The two lowest S° levels of three bosons on a centre of charge 18, by Lehmann's method

Three identical spinless bosons of unit mass and charge −1 move around a fixed charge Z = 18. In the continuum and in atomic units, H = Σᵢ(pᵢ²/2 − 18/rᵢ) + Σᵢ<ⱼ 1/rᵢⱼ. The sector S° has L = 0 and odd parity, with multiplets at E₁ ≤ E₂ ≤ …. Enclose E₁ and E₂.

Bounds and ranges are rounded outwards (lower ends down, upper ends up), with c and η rounded up. Gaps and the last table's ranges come from the printed numbers.

For a large nuclear charge Z, first-order perturbation theory gives:
order as Z → ∞ | configuration | energy | at Z = 18
1 | 94.5% 2p3p4p and 5.5% 2p3d4d | −(61/288)Z² + 0.1716Z | −65.54
2 | 94.5% 2p3d4d and 5.5% 2p3p4p | −(61/288)Z² + 0.1996Z | −65.03
3 | 96.5% 2p3p5p and 3.5% 2p3d5d | −(361/1800)Z² + 0.1447Z | −62.38

Lehmann's method needs a proved count of the S° levels below some ρ. Bazley's inequality 1/r₁₂ ≥ P(P r₁₂ P)⁻¹P gives solvable Hamiltonians below H, where P projects on pairs from a set of hydrogenic and compact Slater-type orbitals. All omitted orbitals of each l are lowered to the first of them (marked ≥) and feel no repulsion, so the lowest state that uses one is infinitely degenerate, and caps every bound.
orbitals | states | cap (core + omitted orbitals) | E₁ ≥ | E₂ ≥ | E₃ ≥
no repulsion | – | – | −68.625 | −68.625 | −64.98
2p–5p, 3d–5d | 16 | Pᵉ + ≥6p at −61.633 | −65.759 | −65.344 | −62.606
2p–6p, 3d–6d + 5 compact | 105 | 2p + ≥4f, ≥4f at −60.750 | −65.625 | −65.244 | −62.464
2p–7p, 3d–7d + 25 compact | 1184 | 2p + ≥4f, ≥4f at −60.750 | −65.605 | −65.143 | −62.437
2p–9p, 3d–9d, 4f–5f + 25 compact | 2190 | Pᵉ + ≥10p at −58.680 | −65.605 | −65.136 | −62.436

From above, 450 Gaussians exp(−Σ aᵢⱼ rᵢ·rⱼ) times u·(v × w), with u, v and w linear in the rᵢ, projected on S°, give E₁ ≤ −65.6038392 and E₂ ≤ −65.130978. E₁ and E₂ are at least 0.46 apart; E₂ and E₃ are at least 2.6 apart. So exactly two levels lie below ρ = −62.436.

If (H − x)(H − ρ)/(H + c) is negative on a j-dimensional trial space, with H + c > 0, at least j levels lie between x and ρ. For normalized Ritz vectors ψᵢ with values Uᵢ, the inverse is needed only on Rᵢ = (H − Uᵢ)ψᵢ, and only from above (Goerisch). Split H into kinetic and potential energy, T + V. In this sector H ≥ −65.605, so a dilation gives 0.82T + V ≥ −65.605/0.82. Hence H + c ≥ 0.18(T + 40) for c = 87.3 ≥ 0.18 × 40 + 65.605/0.82. Heat kernels then give a matrix η ≥ ⟨Rᵢ,(T + 40)⁻¹Rⱼ⟩. As (ρ + c)/0.18 ≤ 139, level i loses about 139ηᵢᵢ/(ρ − Uᵢ) while that is well below the spacings. Otherwise a higher vector's loss can drag down the levels beneath it. The proved bounds solve the whole 2×2 problem, in ball arithmetic.
10 Gaussians (0.6 s):
  U₁ = −65.492, ‖R₁‖² = 101, η₁₁ = 0.0878, proved E₁ ≥ −71.36
  U₂ = −64.886, ‖R₂‖² = 101, η₂₂ = 0.160, proved E₂ ≥ −68.77
30 Gaussians (2.0 s):
  U₁ = −65.598, ‖R₁‖² = 8.90, loss ≈ 139 × 0.00377/3.16 = 0.17, proved E₁ ≥ −65.781
  U₂ = −65.118, ‖R₂‖² = 13.2, loss ≈ 139 × 0.00946/2.68 = 0.49, proved E₂ ≥ −65.576
80 Gaussians (6.0 s):
  U₁ = −65.6035, ‖R₁‖² = 1.10, loss ≈ 139 × 2.38×10⁻⁴/3.17 = 0.010, proved E₁ ≥ −65.6140
  U₂ = −65.1303, ‖R₂‖² = 1.79, loss ≈ 139 × 5.88×10⁻⁴/2.69 = 0.030, proved E₂ ≥ −65.1604
200 Gaussians (25 s):
  U₁ = −65.603821, ‖R₁‖² = 0.0728, loss ≈ 139 × 1.82×10⁻⁵/3.17 = 8.0×10⁻⁴, proved E₁ ≥ −65.604615
  U₂ = −65.13092, ‖R₂‖² = 0.263, loss ≈ 139 × 5.26×10⁻⁵/2.69 = 0.0027, proved E₂ ≥ −65.13363
450 Gaussians (130 s):
  U₁ = −65.6038392, ‖R₁‖² = 0.0167, loss ≈ 139 × 2.12×10⁻⁶/3.17 = 9.3×10⁻⁵, proved E₁ ≥ −65.6039317
  U₂ = −65.130978, ‖R₂‖² = 0.0376, loss ≈ 139 × 5.31×10⁻⁶/2.69 = 2.7×10⁻⁴, proved E₂ ≥ −65.131251

Lower bounds with 450 Gaussians, and gaps relative to binding energies of about 8.54 and 8.07:
method | E₁ | E₂
comparison Hamiltonian | −65.605 (0.014%) | −65.136 (0.062%)
Lehmann without the weight 1/(H + c) | −65.60913 (0.062%) | −65.1450 (0.17%)
one vector, ρ = the next comparison level | −65.604370 (0.0062%) | −65.131251 (0.0034%)
one vector, ρ = the bound just proved for the level above | −65.604365 (0.0062%) | −65.131251 (0.0034%)
both vectors together | −65.6039317 (0.0011%) | −65.131251 (0.0034%)
For E₁, moving ρ from −65.136 to −62.436 by including the higher vector narrows the gap by a factor of 5.7.

Only a core of unnatural parity couples with a free boson to S°. The S° continuum starts at the lowest Pᵉ level of two bosons, which a separate calculation puts in [−57.059058, −57.059056]. The best enclosures follow, with each binding energy also written as 128/ν². The last two columns are the trial states', and uncertified.
i | Eᵢ | Eᵢ − E₁ | binding | ν | ⟨Σrᵢ⟩ | repulsion
1 | [−65.6039317, −65.6038392] | 0 | [8.544781, 8.544876] | [3.870366, 3.870389] | 2.34 | 2.953
2 | [−65.131251, −65.130978] | [0.47258, 0.47296] | [8.07192, 8.07220] | [3.982071, 3.982141] | 2.17 | 3.393